Uncertainty principles compared for a Coulomb potential with a 1/r⁶ core in three dimensions

(a) A particle in three dimensions has H = −∇² + V with V = 4/r⁶ − 4/r (ħ²/2m = 1). E₀ is its lowest energy with angular momentum ℓ = 1. Find which inequalities for the kinetic energy T bound E₀, and how well.
(b) As in (a), with ℓ = 2.
(c) As in (a), with ℓ = 3.

Bounds are rounded outwards (lower ones down, upper ones up). Gaps and percentages come from the rounded numbers as printed.

(a) Writing ψ = rYf(r), with Y a spherical harmonic, makes f a radial function in 5 dimensions, with ∇²f = f″ + 4f′/r and weight r⁴.

The radial field r^q has divergence (q + 4)r^(q − 1), so Cauchy–Schwarz gives 4T⟨r^(2q)⟩ ≥ (q + 4)²⟨r^(q − 1)⟩². The power means ⟨r^k⟩^(1/k) grow with k.

Hardy, q = −1. T ≥ (9/4)⟨1/r²⟩, so H ≥ U = −4/r + 9/(4r²) + 4/r⁶, and
  r⁶(U + 208/147) = 208r⁶/147 − 4r⁵ + 9r⁴/4 + 4 = (r − 7/4)²(208r⁴/147 + 20r³/21 + 5r²/4 + 35r/24 + 245/192) + 283/3072 ≥ 0
gives E₀ ≥ −208/147 > −1.415.

Coulomb, q = 0. With s = 1/⟨1/r⟩, T ≥ 4/s², while ⟨1/r⟩ = 1/s and ⟨1/r⁶⟩ ≥ 1/s⁶. So ⟨H⟩ ≥ F = −4/s + 4/s² + 4/s⁶, and
  s⁶(F + 350/363) = 350s⁶/363 − 4s⁵ + 4s⁴ + 4 = (s − 11/5)²(350s⁴/363 + 8s³/33 + 2s²/5 + 44s/75 + 242/375) + 8218/9375 ≥ 0
gives E₀ ≥ −350/363 > −0.965.

Heisenberg, q = 1. With s = √⟨r²⟩, T ≥ 25/(4s²). But ⟨1/r⟩ ≥ 1/s points the wrong way for −4/r, so the minimum of −4/s + 25/(4s²) + 4/s⁶, about −0.6359, is not shown to be a bound. Numerically it lies above E₀.

Upper bound. The mean energy of any trial state is at least E₀. Take f = φ = r^(5/2) e^(−3r/2), so that f′/φ = 5/(2r) − 3/2. Averaging over the normalized φ², ⟨rⁿ⁺¹⟩/⟨rⁿ⟩ = (n + 10)/3, so ⟨1/r⁶⟩ = 27/2240, ⟨1/r²⟩ = 1/8 and ⟨1/r⟩ = 1/3. Then
  kinetic = ⟨9/4 − 15/(2r) + 25/(4r²)⟩ = 9/4 − 5/2 + 25/32 = 17/32
  potential = ⟨−4/r + 4/r⁶⟩ = −4/3 + 27/560 = −2159/1680
and E₀ ≤ 17/32 − 2159/1680 = −2533/3360 < −0.753.

So −0.965 ≤ E₀ ≤ −0.753, a gap of 27% of the binding energy. Numerically (uncertified) E₀ ≈ −0.7796. On the same scale the lower bounds −1.415 and −0.965 miss it by 82% and 24%, and the upper by 3.4%.

(b) Writing ψ = r²Yf(r), with Y a spherical harmonic, makes f a radial function in 7 dimensions, with ∇²f = f″ + 6f′/r and weight r⁶.

The radial field r^q has divergence (q + 6)r^(q − 1), so Cauchy–Schwarz gives 4T⟨r^(2q)⟩ ≥ (q + 6)²⟨r^(q − 1)⟩².

Hardy, q = −1. T ≥ (25/4)⟨1/r²⟩, so H ≥ U = −4/r + 25/(4r²) + 4/r⁶, and
  r⁶(U + 16/25) = 16r⁶/25 − 4r⁵ + 25r⁴/4 + 4 = (16/25)r⁴(r − 25/8)² + 4 ≥ 0
gives E₀ ≥ −16/25 = −0.64.

Coulomb, q = 0. With s = 1/⟨1/r⟩, T ≥ 9/s², while ⟨1/r⟩ = 1/s and ⟨1/r⁶⟩ ≥ 1/s⁶. So ⟨H⟩ ≥ F = −4/s + 9/s² + 4/s⁶, and
  s⁶(F + 4/9) = 4s⁶/9 − 4s⁵ + 9s⁴ + 4 = (4/9)s⁴(s − 9/2)² + 4 ≥ 0
gives E₀ ≥ −4/9 > −0.4445.

Heisenberg, q = 1. With s = √⟨r²⟩, T ≥ 49/(4s²). But ⟨1/r⟩ ≥ 1/s points the wrong way for −4/r, so the minimum of −4/s + 49/(4s²) + 4/s⁶, about −0.3265, is not shown to be a bound. Numerically it lies above E₀.

Upper bound. Take f = φ = √r·e^(−3r/4), so that f′/φ = 1/(2r) − 3/4. Averaging over the normalized φ², ⟨rⁿ⁺¹⟩/⟨rⁿ⟩ = 2(n + 8)/3, so ⟨1/r⁶⟩ = 81/35840, ⟨1/r²⟩ = 3/56 and ⟨1/r⟩ = 3/14. Then
  kinetic = ⟨9/16 − 3/(4r) + 1/(4r²)⟩ = 9/16 − 9/56 + 3/224 = 93/224
  potential = ⟨−4/r + 4/r⁶⟩ = −6/7 + 81/8960 = −7599/8960
and E₀ ≤ 93/224 − 7599/8960 = −3879/8960 < −0.4329.

So −0.4445 ≤ E₀ ≤ −0.4329, a gap of 2.7% of the binding energy. Numerically (uncertified) E₀ ≈ −0.43610. On the same scale the lower bounds −0.6400 and −0.4445 miss it by 47% and 1.9%, and the upper by 0.73%.

(c) Writing ψ = r³Yf(r), with Y a spherical harmonic, makes f a radial function in 9 dimensions, with ∇²f = f″ + 8f′/r and weight r⁸.

The radial field r^q has divergence (q + 8)r^(q − 1), so Cauchy–Schwarz gives 4T⟨r^(2q)⟩ ≥ (q + 8)²⟨r^(q − 1)⟩².

Hardy, q = −1. T ≥ (49/4)⟨1/r²⟩, so H ≥ U = −4/r + 49/(4r²) + 4/r⁶, and
  r⁶(U + 16/49) = 16r⁶/49 − 4r⁵ + 49r⁴/4 + 4 = (16/49)r⁴(r − 49/8)² + 4 ≥ 0
gives E₀ ≥ −16/49 > −0.326531.

Coulomb, q = 0. With s = 1/⟨1/r⟩, T ≥ 16/s², while ⟨1/r⟩ = 1/s and ⟨1/r⁶⟩ ≥ 1/s⁶. So ⟨H⟩ ≥ F = −4/s + 16/s² + 4/s⁶, and
  s⁶(F + 1/4) = s⁶/4 − 4s⁵ + 16s⁴ + 4 = (1/4)s⁴(s − 8)² + 4 ≥ 0
gives E₀ ≥ −1/4 = −0.25.

Heisenberg, q = 1. With s = √⟨r²⟩, T ≥ 81/(4s²). But ⟨1/r⟩ ≥ 1/s points the wrong way for −4/r, so the minimum of −4/s + 81/(4s²) + 4/s⁶, about −0.1975, is not shown to be a bound. Numerically it lies above E₀.

Upper bound. Take f = φ = e^(−r/2), so that f′/φ = −1/2. Averaging over the normalized φ², ⟨rⁿ⁺¹⟩/⟨rⁿ⟩ = n + 9, so ⟨1/r⁶⟩ = 1/20160 and ⟨1/r⟩ = 1/8. Then
  kinetic = 1/4
  potential = ⟨−4/r + 4/r⁶⟩ = −1/2 + 1/5040 = −2519/5040
and E₀ ≤ 1/4 − 2519/5040 = −1259/5040 < −0.249801.

So −0.250000 ≤ E₀ ≤ −0.249801, a gap of 0.080% of the binding energy. Numerically (uncertified) E₀ ≈ −0.2498180. On the same scale the lower bounds −0.326531 and −0.250000 miss it by 31% and 0.073%, and the upper by 0.0068%.